Which orbitals give the best lower bound from a few operators: two Si–C σ bonds and one Si–H σ bond of silirane

Silirane (C₂H₆Si, SMILES C1C[SiH2]1, with its heavy atoms numbered from the left). Bond lengths in Å: C2–Si, C1–Si 1.88; Si–H8 1.45. We keep 6 electrons in 6 localized RHF/6-31G orbitals, and freeze the other 26. Filled in the mean field: 1 = σ(Si–H8), 2 = σ(C1–Si), 3 = σ(C2–Si). Empty: 4 = σ*(C1–Si), 5 = σ*(C2–Si), 6 = σ*(Si–H8).

Let a_p and b_p remove an up and a down electron from orbital p, and E_pq = a_p†a_q + b_p†b_q. Then H = Σ h_pq E_pq + ½ Σ (pq|rs) (E_pq E_rs − δ_qr E_ps) is defined by these rounded integrals, with h_pq = h_qp and (pq|rs) = (qp|rs) = (rs|pq). Any others are set to zero. That can drop small repulsion integrals, apart from their mean field, which we add to h. With that and the rounding, this H is only a model of the active space. Energies are in millihartree.
h11 = −2182, h22 = −2160, h33 = −2160, h44 = −1603, h55 = −1603, h66 = −1548, h12 = −67, h13 = −67, h14 = 55, h15 = 55, h16 = −69, h23 = −160, h24 = 43, h25 = 60, h26 = −32, h34 = 60, h35 = 43, h36 = −32, h45 = 20, h46 = 77, h56 = 77
(11|11) = 569, (11|22) = 265, (11|33) = 265, (11|44) = 289, (11|55) = 289, (11|66) = 508, (22|22) = 534, (22|33) = 300, (22|44) = 451, (22|55) = 301, (22|66) = 284, (33|33) = 534, (33|44) = 301, (33|55) = 451, (33|66) = 284, (44|44) = 424, (44|55) = 305, (44|66) = 301, (55|55) = 424, (55|66) = 301, (66|66) = 492
(12|12) = 8, (13|13) = 8, (14|14) = 19, (15|15) = 19, (16|16) = 125, (23|23) = 8, (24|24) = 111, (25|25) = 10, (26|26) = 13, (34|34) = 10, (35|35) = 111, (36|36) = 13, (45|45) = 11, (46|46) = 20, (56|56) = 20
(11|16) = −84, (11|24) = −54, (11|26) = 28, (11|35) = −54, (11|36) = 28, (11|46) = −13, (11|56) = −13, (22|12) = 12, (22|14) = −32, (22|16) = 42, (22|23) = 17, (22|24) = 72, (22|25) = −33, (22|34) = −10, (22|35) = −12, (22|36) = −7, (22|45) = 12, (22|46) = −27, (33|13) = 12, (33|15) = −32, (33|16) = 42, (33|23) = 17, (33|24) = −12, (33|25) = −10, (33|26) = −7, (33|34) = −33, (33|35) = 72, (33|45) = 12, (33|56) = −27, (44|12) = 7, (44|14) = −18, (44|16) = 41, (44|23) = 12, (44|24) = 50, (44|25) = −21, (44|34) = −6, (44|35) = −22, (44|45) = 9, (44|46) = −15, (55|13) = 7, (55|15) = −18, (55|16) = 41, (55|23) = 12, (55|24) = −22, (55|25) = −6, (55|34) = −21, (55|35) = 50, (55|45) = 9, (55|56) = −15, (66|16) = −78, (66|24) = −49, (66|26) = 21, (66|35) = −49, (66|36) = 21, (66|45) = 7, (66|46) = −8, (66|56) = −8
(12|14) = −11, (12|16) = 10, (12|24) = −9, (12|26) = 8, (12|46) = −10, (13|15) = −11, (13|16) = 10, (13|35) = −9, (13|36) = 8, (13|56) = −10, (14|16) = −7, (14|26) = −8, (14|46) = 16, (15|16) = −7, (15|36) = −8, (15|56) = 16, (16|24) = −10, (16|26) = −6, (16|35) = −10, (16|36) = −6, (23|24) = 8, (23|25) = −7, (23|34) = −7, (23|35) = 8, (23|45) = 7, (24|25) = −7, (24|26) = −14, (24|35) = 28, (24|46) = −7, (25|34) = 6, (25|45) = −8, (26|46) = −12, (34|35) = −7, (34|45) = −8, (35|36) = −14, (35|56) = −7, (36|56) = −12

E₀ is the lowest energy of this finite-basis H for 6 electrons with total spin 0. ⟨H⟩ is linear in the moments γ_pq = ⟨E_pq⟩ and Γ(pq|rs) = ⟨E_pq E_rs⟩ − δ_qr γ_ps, the spin-free one- and two-electron reduced density matrices (RDMs). As H is real, we can take the state to be real, with γ_pq = γ_qp and Γ(pq|rs) = Γ(rs|pq) = Γ(qp|sr). Minimizing ⟨H⟩ over all values of the moments that meet a chosen set of necessary conditions is a semidefinite program, and gives a lower bound (the variational 2-RDM method, or bootstrap).

Our operators are the excitations E_pq, the triplet excitations M_pq = √6 b_p†a_q, the singlet pairs S_pq = b_q a_p + b_p a_q, the triplet pairs T_pq = √6 a_q a_p, the hole pairs S† and T†, and c_p = √2 a_p and c†. The square roots only clear fractions. Averaging a state over all directions of its spin leaves γ and Γ unchanged, so we always do so, for trial states too. Then γ and Γ determine the averages of our operators' products. Normal ordering gives
⟨M_pq†M_rs⟩ = 3δ_pr γ_qs − Γ(qp|rs) − 2Γ(qs|rp)
⟨S_pq†S_rs⟩ = Γ(pr|qs) + Γ(ps|qr)
⟨T_pq†T_rs⟩ = Γ(pr|qs) − Γ(ps|qr)

The N-representability conditions that we impose are:
- Sum rules, two for the number of electrons and one for the total spin: Σ γ_pp = 6, Σ_r Γ(pq|rr) = 5γ_pq and Σ_r Γ(pr|rq) = −γ_pq.
- Box bounds: 0 ≤ γ_pp ≤ 2, 0 ≤ Γ(pp|qq) ≤ 4, and any other γ is within ±1 and Γ within ±2.
- ⟨A†A⟩ ≥ 0 for each single operator A above.
- The square O†O has ⟨O†O⟩ ≥ 0 for every real combination O of the operators in a chosen basis, so that their moment matrix ⟨A†B⟩ is positive semidefinite. It has a block for each type of operator, and the constant 1 counts as type E. Complete blocks give the P (S, T), Q (S†, T†) and G (E, M) conditions.

This H is small enough to diagonalize, so we do that first. To make a trial state, we take the main kets of the exact lowest state, and optimize and round their amplitudes. This trial state, which we don't normalize, gives an upper bound. In its kets, pq creates the singlet pair a_p†b_q† + a_q†b_p†, and pp creates a_p†b_p†.
ψ = 200|11 22 33⟩ − 21|11 22 55⟩ − 21|11 33 44⟩ − 19|22 33 66⟩ − 5|11 24 35⟩ + 3|11 22 45⟩ + 3|11 22 56⟩ − 3|11 23 44⟩ − 3|11 23 55⟩ − 3|11 25 34⟩ + 3|11 33 45⟩ + 3|11 33 46⟩ − 2|11 22 44⟩ − 2|11 33 55⟩ + 2|11 44 55⟩ − 2|12 33 46⟩ − 2|13 22 56⟩ − 2|22 33 44⟩ − 2|22 33 55⟩ + 2|22 55 66⟩ + 2|33 44 66⟩ − |11 22 35⟩ − |11 22 66⟩ − |11 24 33⟩ − |11 33 66⟩ − |12 33 66⟩ − |13 22 66⟩ + |22 33 46⟩ + |22 33 56⟩
Its energy is U ≈ −8135.062, and its correlation energy, counted from its first ket, is 40. The orbitals hold 1.98, 1.97, 1.97, 0.03, 0.03 and 0.02 electrons. By the gap we mean U minus the lower bound, and by a gain or loss a rise or fall of the lower bound. We also solve with complete blocks beforehand, and use that bound and E₀ to judge our progress and decide when to stop.

We start with these operators in the basis:
Complete blocks: S†, T†
The bound is then −8525.

A complete block is the same condition in any orbitals, but a few operators are not, and nor are the box bounds. We add up to 26 operators in these orbitals, and then start again in delocalized orbitals that span the same space. To set that budget, we made a first run in each set of orbitals, not shown here. Each could go past 14 operators while its gap was still large, but had to stop once it had 26 or more. They added 26 and 26 respectively, and both were cut off with their gaps still large. We took the smallest number, but at least 14. At each step we look for single operators or small groups that would rule out the current minimizer, and shortlist them, mainly by cheap estimates that use ψ. We try each candidate by solving again, and keep the one that raises the bound most per operator. Those that we show or work through are picked afterwards: the winner, and a sample that favours large gains and violations. Choices are made before rounding, and ties or very near ties are broken arbitrarily. Gains, losses and computed bounds follow from the rounded gaps, so a very small gain or loss shows as zero. Moments, matrix entries, weights and other diagnostics are each rounded from unrounded values, so they can disagree in the last digits, or show as zero when small. Numbers are computed in floating point unless they are called proved. Proved bounds are rounded outwards, and the windows between them come from the printed numbers, as do percentages. By the minimizer we mean the optimal moments, taken near their analytic centre if they aren't unique.

In tables, O combines the new operators, and perhaps some already in the basis, so that its square has a negative average at the minimizer.

Steps 1 and 2, showing only what we keep:
step | gap | add | O | ⟨O†O⟩ | in ψ | gain
1 | 390 | T24, T25 | T24 + T25 | −5.5 | 0.05 | 73
2 | 317 | T45 | T45 + 0.9 T25 | −1.5 | 0.06 | 23

The dual solution is a certificate: it writes ⟨H⟩ as the bound plus nonnegative terms, such as weighted squares. A term's slack is its value in ψ, so the slacks add up to the gap and show where the bound, or ψ, falls short. In a tight certificate, an operator's square can therefore have a large weight only if the operator nearly annihilates ψ. A certificate's split into squares isn't unique, so squares that we quote in different places can come from different splits.

Step 3. The gap is 293.6. We try 19 candidates, and show 9.
Terms with most slack, taking at most one from each block: the square of S16† − 0.91 S11† − 0.89 S66† − 0.71 S33† + … with weight 16 has 74; the square of T23† − 0.81 T35† − 0.53 T34† + 0.46 T45† + … with weight 17 has 28.
(a) The minimizer has Γ(44|56) = 1.12 (0.00 in ψ; coefficient 0 in ⟨H⟩), Γ(44|55) = 0.14, Γ(44|66) = 0.06, Γ(45|54) = 0.08, Γ(45|64) = −0.08 and Γ(46|64) = −0.06. For O = T45 − T46,
⟨O†O⟩ = [Γ(44|55) − Γ(45|54)] + [Γ(44|66) − Γ(46|64)] − 2[Γ(44|56) − Γ(45|64)] = 0.06 + 0.12 − 2.40 = −2.22, against less than 0.01 in ψ.
Adding T46 gains 4.7.
(b) The minimizer has Γ(22|56) = −0.79 (−0.01 in ψ; coefficient 0 in ⟨H⟩), Γ(25|62) = 0.41 (0.00 in ψ; coefficient 0 in ⟨H⟩), Γ(22|55) = 0.18, Γ(22|66) = 0.06, Γ(25|52) = −0.08 and Γ(26|62) = 0.06. For O = T26 + 0.9 T25,
⟨O†O⟩ = [Γ(22|66) − Γ(26|62)] + 0.81[Γ(22|55) − Γ(25|52)] + 1.8[Γ(22|56) − Γ(25|62)] = 0.00 + 0.21 − 2.16 = −1.95, against 0.09 in ψ.
Adding T26 gains 4.0. The new minimizer satisfies this square mainly by moving Γ(22|56) from −0.79 to −0.03.
(c) The minimizer has Γ(16|66) = 0.46 (0.00 in ψ; coefficient −156 in ⟨H⟩, counting every term with this moment), Γ(11|66) = 0.02, Γ(16|61) = 0.02 and Γ(66|66) = 0. For O = S16 − S66,
⟨O†O⟩ = [Γ(11|66) + Γ(16|61)] + 2Γ(66|66) − 4Γ(16|66) = 0.04 + 0.00 − 1.84 = −1.80, against 0.04 in ψ.
Adding S16 and S66 gains 50.5.
Gains from other candidates: M16 and M66 → 41.3; M56 and M65 → 15.7; S55 and S66 → 16.5; T12 → 4.6; T36 → 1.1; T56 → 0.9.
We keep S16 and S66. Since S66 takes an electron from the nearly empty σ*(Si–H8), it nearly annihilates ψ, and its square averages to only 0.036 there. The new certificate has S66 in the square of S66 − 0.68 S16, with weight 71.

Step 4. The gap is 243.1. We try 29 candidates, and show 4.
Slack in each block or other part of the certificate, leaving out any that rounds to zero: box bounds 1, single operators 3, S 3, S† 185, T 1, T† 50.
The off-diagonal moments that lower the minimizer's energy most, relative to ψ, are γ56 = −0.49 (0.00 in ψ; coefficient 154 in ⟨H⟩), Γ(35|66) = 0.61 (0.00 in ψ; coefficient −98 in ⟨H⟩) and Γ(35|55) = −0.41 (0.00 in ψ; coefficient 100 in ⟨H⟩).
Gains from some candidates: E46, E56 and E65 → 11.7; E56 and E65 → 8.0; S55 → 8.3; T34, T35, T36 and T46 → 34.7.
A larger group can help where its members can't. So when progress is slow, we may also add many of a block's operators at once, and repeatedly drop those that the certificate needs least. Of the groups along the way that are small enough for one step (never over 14) and keep over 15% of the gain that the pruning starts with, we take the one that gains most per operator. Blocks that are hardly violated or lack fewer than four operators are left out. A dash means that the operators added gain too little to be worth pruning, or that pruning left no such group.
block | lowest eigenvalue if complete | missing operators | gain from all | group left by pruning | its gain | per operator
E | −4.9 | 37 | 232.5 | 1, E24, E33, E35, E42, E44, E46, E53, E55 | 105.3 | 11.7
M | −7.6 | 36 | 203.3 | M24, M26, M35, M36, M44, M46, M55, M56, M64, M65 | 134.2 | 13.4
S | −4.2 | 19 | 180.8 | S24, S35, S44, S55 | 72.4 | 18.1
T | −2.4 | 12 | 49.8 | T23, T34, T35 | 33.1 | 11.0
c | −0.41 | 6 | 2.7 | – | – | –
We keep S24, S35, S44 and S55.

Step 5. The gap is 170.7. We try 31 candidates, and show 8.
(a) The minimizer has Γ(45|56) = −1.38 (0.00 in ψ; coefficient 0 in ⟨H⟩) and Γ(46|56) = −0.88 (0.00 in ψ; coefficient 0 in ⟨H⟩). For A = M55, B = M56 and C = M64,
⟨A†A⟩ = 3γ55 − 3Γ(55|55) = 0.24
⟨A†B⟩ = 3γ56 − 3Γ(55|56) = −3.58, ⟨B†B⟩ = 3γ66 − 2Γ(55|66) − Γ(56|65) = 0.06
⟨A†C⟩ = −2Γ(45|56) − Γ(46|55) = 2.93, ⟨B†C⟩ = −3Γ(46|56) = 2.63, ⟨C†C⟩ = 3γ44 − 2Γ(44|66) − Γ(46|64) = 0.30
So O = A + B − 0.9C has ⟨O†O⟩ = −17, against 0.1 in ψ.
Adding M55, M56 and M64 gains 24.0.
(b) The minimizer has Γ(35|65) = 0.35 (0.00 in ψ; coefficient −14 in ⟨H⟩), Γ(33|66) = 0.09, Γ(36|63) = −0.05 and Γ(55|55) = 0.05. For O = S36 − S55,
⟨O†O⟩ = [Γ(33|66) + Γ(36|63)] + 2Γ(55|55) − 4Γ(35|65) = 0.04 + 0.10 − 1.40 = −1.26, against 0.06 in ψ.
Adding S36 gains 13.7.
(c) The minimizer has Γ(35|35) = −0.51 (−0.21 in ψ; coefficient 111 in ⟨H⟩) and Γ(33|33) = 1.83. For O = S55 + 0.3 S33,
⟨O†O⟩ = 2Γ(55|55) + 0.18Γ(33|33) + 1.2Γ(35|35) = 0.100 + 0.329 − 0.612 = −0.183, against 0.15 in ψ.
Adding S33 gains 10.3.
Gains from other candidates: M44, M46 and M65 → 18.9; M55 and M56 → 12.1; S11 → 4.8; S45, S46 and S56 → 39.9; T26 → 8.7.
We keep S36, which takes a singlet pair from σ(C2–Si) and σ*(Si–H8). Since S36 takes an electron from the nearly empty σ*(Si–H8), it nearly annihilates ψ, and its square averages to only 0.019 there. The new certificate has S36 in the square of S36 + 0.37 S24 − 0.35 S55 + 0.27 S66 + …, with weight 23, and its cross terms with S36 supply 25 of the coefficient 42 of Γ(36|66) in ⟨H⟩.

Steps 6 to 19, showing only what we keep:
step | gap | add | O | ⟨O†O⟩ | in ψ | gain
6 | 157.0 | S56 | S56 − 0.9 S44 | −1.4 | 0.04 | 16.8
7 | 140.2 | S46 | S44 − S46 | −3.6 | 0.06 | 14.2
8 | 126.0 | S26 | S24 + S26 | −1.2 | 0.02 | 19.6
9 | 106.4 | T34, T35 | T45 − 0.8 T34 − 0.8 T35 | −3.0 | 0.04 | 27.2
10 | 79.2 | T23 | T45 + 0.2 T23 | −0.25 | 0.21 | 8.6
11 | 70.6 | S11 | S66 + 0.2 S11 | −0.14 | 0.045 | 7.6
12 | 63.0 | T46 | T24 − 0.9 T46 | −1.0 | 0.01 | 7.8
13 | 55.2 | S33 | S55 + 0.7 S35 + 0.2 S33 | −0.16 | 0.038 | 5.1
14 | 50.1 | S22 | S44 + 0.8 S24 + 0.2 S22 | −0.18 | 0.038 | 6.1
15 | 44.0 | E35, E42 | E35 + 0.3 E42 | −0.13 | 0.16 | 6.4
16 | 37.6 | E53 | E35 + 0.2 E42 + 0.2 E53 | −0.055 | 0.075 | 6.0
17 | 31.6 | S15 | S15 − 0.6 S55 − 0.6 S66 | −0.39 | 0.060 | 2.7
18 | 28.91 | S45 | S45 + 0.9 S66 | −0.73 | 0.033 | 3.39
19 | 25.52 | E24 | E24 + 0.1 E42 + 0.1 E53 | −0.023 | 0.010 | 1.69

With 26 operators added, the bound is −8158.89 and the gap is 23.83.

The sum-of-squares certificate for the conditions that we chose, rounded to rational numbers and verified in exact arithmetic, proves E₀ ≥ −8158.90. These are some of its main squares:
weight | operator | slack
155 | S11† − 0.39 S16† + 0.13 S66† + 0.05 S14† + … | 1.2
101 | S22† + 0.45 S24† + 0.14 S44† − 0.12 S25† + … | 0.8
92 | S33† + 0.49 S35† − 0.14 S34† + 0.13 S55† + … | 0.6
To see why S11† and S66† go together, note that S11†|22 33 66⟩ = S66†|11 22 33⟩. These kets have amplitudes −19 and 200 in ψ, so they cancel in S11† + 0.095 S66†. Its square averages to 0.0013 in ψ, against 0.037 for S11† alone.
Note that S22†|11 33 44⟩ = S44†|11 22 33⟩. These kets have amplitudes −21 and 200 in ψ, so they cancel in S22† + 0.1 S44†. Its square averages to 0.0041 in ψ, against 0.047 for S22† alone.
Note that S33†|11 22 55⟩ = S55†|11 22 33⟩. These kets have amplitudes −21 and 200 in ψ, so they cancel in S33† + 0.1 S55†. Its square averages to 0.0041 in ψ, against 0.047 for S33† alone.

With the trial state, we have proved −8158.90 ≤ E₀ ≤ −8135.06, a window of 23.84, or 60% of ψ's correlation energy. Our earlier diagonalization gave E₀ ≈ −8135.57, so the lower bound is off by 23.33 and the upper by 0.51.

Now take delocalized orbitals. In terms of the first set of orbitals χ, they are:
1 = σ(Si–H8) + σ(C1–Si) + σ(C2–Si) ≈ 0.55χ1 + 0.59χ2 + 0.59χ3
2 = σ(Si–H8) − σ(C1–Si) − σ(C2–Si) ≈ 0.84χ1 − 0.39χ2 − 0.39χ3
3 = σ(C1–Si) − σ(C2–Si) ≈ 0.71χ2 − 0.71χ3
4 = σ*(C1–Si) − σ*(C2–Si) ≈ 0.71χ4 − 0.71χ5
5 = σ*(C1–Si) + σ*(C2–Si) − σ*(Si–H8) ≈ 0.61χ4 + 0.61χ5 − 0.51χ6
6 = σ*(C1–Si) + σ*(C2–Si) + σ*(Si–H8) ≈ 0.36χ4 + 0.36χ5 + 0.86χ6
The integrals are rounded afresh, so E₀ may change a little:
h11 = −2361, h22 = −2133, h33 = −2007, h44 = −1617, h55 = −1665, h66 = −1474, h12 = 21, h15 = 148, h16 = 5, h25 = 26, h26 = −25, h34 = −17, h56 = 29
(11|11) = 403, (11|22) = 360, (11|33) = 374, (11|44) = 350, (11|55) = 395, (11|66) = 337, (22|22) = 427, (22|33) = 303, (22|44) = 305, (22|55) = 360, (22|66) = 399, (33|33) = 390, (33|44) = 359, (33|55) = 359, (33|66) = 295, (44|44) = 357, (44|55) = 345, (44|66) = 303, (55|55) = 402, (55|66) = 342, (66|66) = 414
(12|12) = 106, (13|13) = 93, (14|14) = 40, (15|15) = 66, (16|16) = 28, (23|23) = 34, (24|24) = 30, (25|25) = 53, (26|26) = 82, (34|34) = 85, (35|35) = 36, (36|36) = 12, (45|45) = 59, (46|46) = 17, (56|56) = 58
(11|12) = −19, (11|15) = −33, (11|25) = −16, (11|26) = 2, (11|34) = 24, (22|12) = 73, (22|15) = −9, (22|16) = −25, (22|25) = 45, (22|26) = −43, (22|34) = −13, (22|56) = −57, (33|12) = −61, (33|15) = −14, (33|16) = 13, (33|25) = −37, (33|26) = 22, (33|34) = 36, (33|56) = 31, (44|12) = −36, (44|15) = −8, (44|16) = 17, (44|25) = −32, (44|26) = 22, (44|34) = 21, (44|56) = 22, (55|12) = −7, (55|15) = −33, (55|25) = −11, (55|26) = −8, (55|34) = 21, (55|56) = −8, (66|12) = 61, (66|15) = −19, (66|16) = −30, (66|25) = 50, (66|26) = −18, (66|34) = −34, (66|56) = −45
(12|15) = −14, (12|16) = −17, (12|25) = 53, (12|26) = −36, (12|34) = −58, (12|56) = −69, (13|14) = 22, (13|23) = −45, (13|24) = −43, (13|35) = 16, (13|36) = 17, (13|45) = 68, (13|46) = 12, (14|23) = −28, (14|24) = −15, (14|35) = 35, (14|36) = 6, (14|45) = 23, (14|46) = 21, (15|16) = −3, (15|25) = −3, (15|26) = −35, (15|34) = 47, (15|56) = 5, (16|25) = −30, (16|26) = 26, (16|34) = 10, (16|56) = 17, (23|24) = 19, (23|35) = −21, (23|36) = −5, (23|45) = −34, (23|46) = −17, (24|35) = −16, (24|36) = −15, (24|45) = −36, (24|46) = −3, (25|26) = −30, (25|34) = −36, (25|56) = −38, (26|34) = −20, (26|56) = 45, (34|56) = 30, (35|36) = 8, (35|45) = 20, (35|46) = 16, (36|45) = 17, (36|46) = −2, (45|46) = 12

As before, we first diagonalize H, solve with complete blocks, and make a trial state:
ψ = 200|11 22 33⟩ − 22|11 22 44⟩ − 12|11 33 66⟩ − 9|22 33 55⟩ − 8|11 33 55⟩ + 8|13 22 45⟩ − 7|11 22 55⟩ − 5|11 33 44⟩ + 5|11 33 56⟩ − 5|12 33 56⟩ − 5|22 33 44⟩ − 4|11 23 45⟩ − 4|11 23 46⟩ + 4|12 33 66⟩ + 3|11 25 34⟩ − 3|12 33 44⟩ − 3|22 33 66⟩ − 2|11 22 56⟩ + 2|11 44 66⟩ + 2|22 44 55⟩ − |11 22 66⟩ + |11 44 55⟩ + |12 44 56⟩ + |13 22 46⟩ − |13 45 66⟩ + |33 55 66⟩
Its energy is U ≈ −8140.407, and its correlation energy, counted from its first ket, is 40. The orbitals hold 1.98, 1.98, 1.96, 0.04, 0.02 and 0.01 electrons, each rounded separately.

With the same starting basis, the bound is −8727.

Steps 1 to 4, showing only what we keep:
step | gap | add | O | ⟨O†O⟩ | in ψ | gain
1 | 587 | S55, S56, S66 | S66 + 0.6 S55 − 0.6 S56 | −7.4 | 0.06 | 247
2 | 340 | S44 | S55 + 0.9 S44 | −4.7 | 0.10 | 63
3 | 277.4 | S26 | S26 + S56 | −1.4 | 0.01 | 61.0
4 | 216.4 | S25 | S25 + S66 | −1.2 | 0.04 | 25.9

Step 5. The gap is 190.5. We try 12 candidates, and show 10.
(a) The minimizer has Γ(34|56) = −1.05 (0.00 in ψ; coefficient 60 in ⟨H⟩), Γ(36|54) = 0.54 (0.00 in ψ; coefficient 34 in ⟨H⟩), Γ(33|55) = 0, Γ(35|53) = 0, Γ(44|66) = 0.03 and Γ(46|64) = −0.03. For O = T35 + T46,
⟨O†O⟩ = [Γ(33|55) − Γ(35|53)] + [Γ(44|66) − Γ(46|64)] + 2[Γ(34|56) − Γ(36|54)] = 0.00 + 0.06 − 3.18 = −3.12, against 0.05 in ψ.
Adding T35 and T46 gains 16.9.
(b) The minimizer has Γ(34|66) = 0.86 (0.00 in ψ; coefficient −68 in ⟨H⟩) and Γ(34|65) = −0.70 (0.00 in ψ; coefficient 60 in ⟨H⟩). For A = M46, B = M36 and C = M35,
⟨A†A⟩ = 3γ66 − 2Γ(44|66) − Γ(46|64) = 0.08
⟨A†B⟩ = −2Γ(34|66) − Γ(36|64) = −1.31, ⟨B†B⟩ = 3γ66 − 2Γ(33|66) − Γ(36|63) = 0
⟨A†C⟩ = −2Γ(34|65) − Γ(35|64) = 1.13, ⟨B†C⟩ = 3γ56 − 2Γ(33|56) − Γ(35|63) = 0.30, ⟨C†C⟩ = 3γ55 − 2Γ(33|55) − Γ(35|53) = 0.19
So O = A + 0.8B − 0.7C has ⟨O†O⟩ = −3.8, against 0.05 in ψ.
Adding M35, M36 and M46 gains 54.5.
(c) The minimizer has Γ(16|66) = 0.11 (0.00 in ψ; coefficient −60 in ⟨H⟩), Γ(11|66) = 0.03, Γ(16|61) = 0.00 and Γ(66|66) = 0.01. For O = S16 − S66,
⟨O†O⟩ = [Γ(11|66) + Γ(16|61)] + 2Γ(66|66) − 4Γ(16|66) = 0.03 + 0.02 − 0.44 = −0.39, against 0.031 in ψ.
Adding S16 gains 6.9.
Gains from other candidates: E34, E65 and E66 → 41.9; S11 → 1.3; S15 → 4.4; S22 → 9.2; S33 → 6.1; S34 → 8.6; T35, T45 and T46 → 36.5.
We keep M35, M36 and M46.

Step 6. The gap is 136.0. We try 26 candidates, and show 10.
Terms with most slack: the square of S15† − 0.66 S34† + 0.46 S33† + 0.32 S44† + … with weight 45 has 23; the square of T23† + 0.93 T35† − 0.67 T13† + 0.3 T45† + … with weight 23 has 20.
(a) The minimizer has Γ(35|45) = −0.28 (0.00 in ψ; coefficient 40 in ⟨H⟩), Γ(33|44) = 0.13, Γ(34|43) = −0.01 and Γ(55|55) = 0.07. For O = S34 + S55,
⟨O†O⟩ = [Γ(33|44) + Γ(34|43)] + 2Γ(55|55) + 4Γ(35|45) = 0.12 + 0.14 − 1.12 = −0.86, against 0.031 in ψ.
Adding S34 gains 11.7.
(b) The minimizer has Γ(34|56) = −0.74 (0.00 in ψ; coefficient 60 in ⟨H⟩), γ55 = 0.11, γ66 = 0.13, Γ(33|66) = 0, Γ(36|54) = 0.39, Γ(36|63) = 0, Γ(44|55) = 0.03 and Γ(45|54) = −0.03. For O = M36 − M45,
⟨O†O⟩ = [3γ66 − 2Γ(33|66) − Γ(36|63)] + [3γ55 − 2Γ(44|55) − Γ(45|54)] + 2[2Γ(34|56) + Γ(36|54)] = 0.39 + 0.30 − 2.18 = −1.49, against 0.05 in ψ.
Adding M45 gains 12.6.
(c) The minimizer has Γ(25|66) = −0.29 (0.00 in ψ; coefficient 100 in ⟨H⟩) and Γ(22|26) = 0.26 (0.00 in ψ; coefficient −86 in ⟨H⟩). For A = S56, B = S66, C = S26 and D = S22,
⟨A†A⟩ = Γ(55|66) + Γ(56|65) = 0.13
⟨A†B⟩ = 2Γ(56|66) = 0.11, ⟨B†B⟩ = 2Γ(66|66) = 0.13
⟨A†C⟩ = Γ(25|66) + Γ(26|65) = −0.11, ⟨B†C⟩ = 2Γ(26|66) = −0.07, ⟨C†C⟩ = Γ(22|66) + Γ(26|62) = 0.11
⟨A†D⟩ = 2Γ(25|26) = 0.27, ⟨B†D⟩ = 2Γ(26|26) = −0.58, ⟨C†D⟩ = 2Γ(22|26) = 0.52, ⟨D†D⟩ = 2Γ(22|22) = 3.76
So O = A − 0.9B + 0.8C − 0.3D has ⟨O†O⟩ = −0.35, against 0.21 in ψ.
Adding S22 gains 11.1.
Gains from other candidates: E34 and E65 → 10.1; M23 → 0.9; M42 → 2.8; M64 → 4.5; S11 → 0.9; S12 → 2.3; T35 and T46 → 10.0.
We keep M45.

Step 7. The gap is 123.4. We try 24 candidates, and show 10.
Slack by part: single operators 4, M 2, S 5, S† 80, T† 32.
Off the diagonal, the energy is lowered most by Γ(25|34) = 0.71 (0.10 in ψ; coefficient −72 in ⟨H⟩), Γ(15|34) = −0.43 (−0.08 in ψ; coefficient 94 in ⟨H⟩) and γ15 = −0.10 (0.00 in ψ; coefficient 296 in ⟨H⟩).
add | O | ⟨O†O⟩ | in ψ | gain
E36, E54 | E36 + E54 | −1.6 | 0.05 | 4.4
M13 | M13 − M45 + 0.9 M36 + 0.5 M35 | −0.28 | 0.082 | 1.5
M32 | M46 + 0.8 M36 − 0.7 M35 − 0.5 M32 | −0.11 | 0.072 | 1.2
M34, M43 | M34 − 0.3 M43 | −0.42 | 0.23 | 6.5
M54 | M54 − 0.9 M35 | −1.1 | 0.11 | 4.5
M64 | M64 − 0.9 M35 | −1.6 | 0.13 | 5.0
S15 | S15 + 0.9 S44 + 0.7 S66 | −0.55 | 0.077 | 5.6
S22 | S66 − 0.8 S56 + 0.2 S22 | −0.18 | 0.070 | 12.2
S34 | S34 + 0.9 S55 | −0.86 | 0.028 | 13.8
T34, T56 | T34 − 0.9 T56 | −2.1 | 0.02 | 3.3
We keep S34.

Steps 8 to 16, showing only what we keep:
step | gap | add | O | ⟨O†O⟩ | in ψ | gain
8 | 109.6 | S16 | S16 − S66 | −0.58 | 0.031 | 11.8
9 | 97.8 | S33 | S44 + 0.7 S55 + 0.3 S33 | −0.32 | 0.13 | 11.6
10 | 86.2 | S22 | S66 − 0.7 S56 + 0.6 S55 + 0.3 S22 | −0.26 | 0.17 | 11.0
11 | 75.2 | S15 | S15 + 0.8 S44 | −0.36 | 0.050 | 7.4
12 | 67.8 | S12 | S56 − 0.8 S66 − 0.2 S12 − 0.1 S22 | −0.057 | 0.031 | 3.9
13 | 63.9 | M42 | M35 + 0.8 M36 − 0.8 M45 + 0.2 M42 | −0.29 | 0.18 | 3.9
14 | 60.0 | S11 | S44 + 0.7 S55 + 0.2 S33 + 0.1 S11 + 0.1 S22 | −0.049 | 0.036 | 3.0
15 | 57.0 | M41 | M35 − 0.7 M46 − 0.4 M45 − 0.2 M41 | −0.11 | 0.18 | 2.8
16 | 54.2 | M64 | M35 − M64 | −0.72 | 0.13 | 2.3

Step 17. The gap is 51.9. We try 33 candidates, and show 6.
Off the diagonal, the energy is lowered most by Γ(25|34) = 0.58 (0.10 in ψ; coefficient −72 in ⟨H⟩), Γ(25|56) = 0.26 (0.00 in ψ; coefficient −76 in ⟨H⟩) and Γ(15|34) = −0.26 (−0.08 in ψ; coefficient 94 in ⟨H⟩).
Gains from some candidates: E25 and E43 → 2.4; E34 and E52 → 2.8; M23 → 1.0; M54 → 0.4; S24 and S45 → 1.1; T24 and T46 → 0.6.
We again try pruning whole blocks.
block | lowest eigenvalue if complete | missing operators | gain from all | group left by pruning | its gain | per operator
E | −0.66 | 37 | 41.1 | E34, E43, E51, E52 | 8.4 | 2.1
M | −0.57 | 29 | 17.8 | M14, M24, M34, M43, M53, M54 | 6.1 | 1.0
S | −0.25 | 8 | 7.2 | S13, S23, S45, S46 | 4.2 | 1.1
T | −0.57 | 15 | 8.1 | T23, T35, T36, T45 | 4.7 | 1.2
We keep E34, E43, E51 and E52.

Steps 18 and 19, showing only what we keep:
step | gap | add | O | ⟨O†O⟩ | in ψ | gain
18 | 43.5 | E55 | E34 + E55 | −0.23 | 0.066 | 2.6
19 | 40.9 | E62 | E34 − 0.2 E52 − 0.2 E62 + 0.1 E43 | −0.082 | 0.11 | 2.3

At step 16 we also tried adding many operators at once and pruning them, but got no better small group. With 26 operators added, the bound is −8179.0 and the gap is 38.6.

The sum-of-squares certificate for the conditions that we chose, rounded to rational numbers and verified in exact arithmetic, proves E₀ ≥ −8179.0. These are some of its main squares:
weight | operator | slack
181 | S13† − 0.42 S23† − 0.24 S24† + 0.2 S14† + … | 2.8
101 | E34 − 0.16 E52 + 0.15 E43 + 0.11 E55 + … | 3.2
80 | S22† + 0.54 S25† + 0.39 S11† − 0.24 S26† + … | 2.8
Note that E34|11 22 44⟩ = E43|11 22 33⟩. These kets have amplitudes −22 and 200 in ψ, so they cancel in E34 + 0.11 E43. Its square averages to 0.0090 in ψ, against 0.033 for E34 alone.

With the trial state, we have proved −8179.0 ≤ E₀ ≤ −8140.4, a window of 38.6, or 97% of ψ's correlation energy. Our earlier diagonalization gave E₀ ≈ −8141.0, so the lower bound is off by 38.0 and the upper by 0.6.

Each set of orbitals has its own trial state, and complete blocks would leave them gaps of 3.25 and 3.81. So to compare them, we give how far each gap is above that:
operators added, at most | localized orbitals | delocalized orbitals
0 | 387 | 583
5 | 239.8 | 212.6
10 | 153.7 | 119.6
16 | 67.3 | 60.1
21 | 40.7 | 48.1
26 | 20.58 | 34.8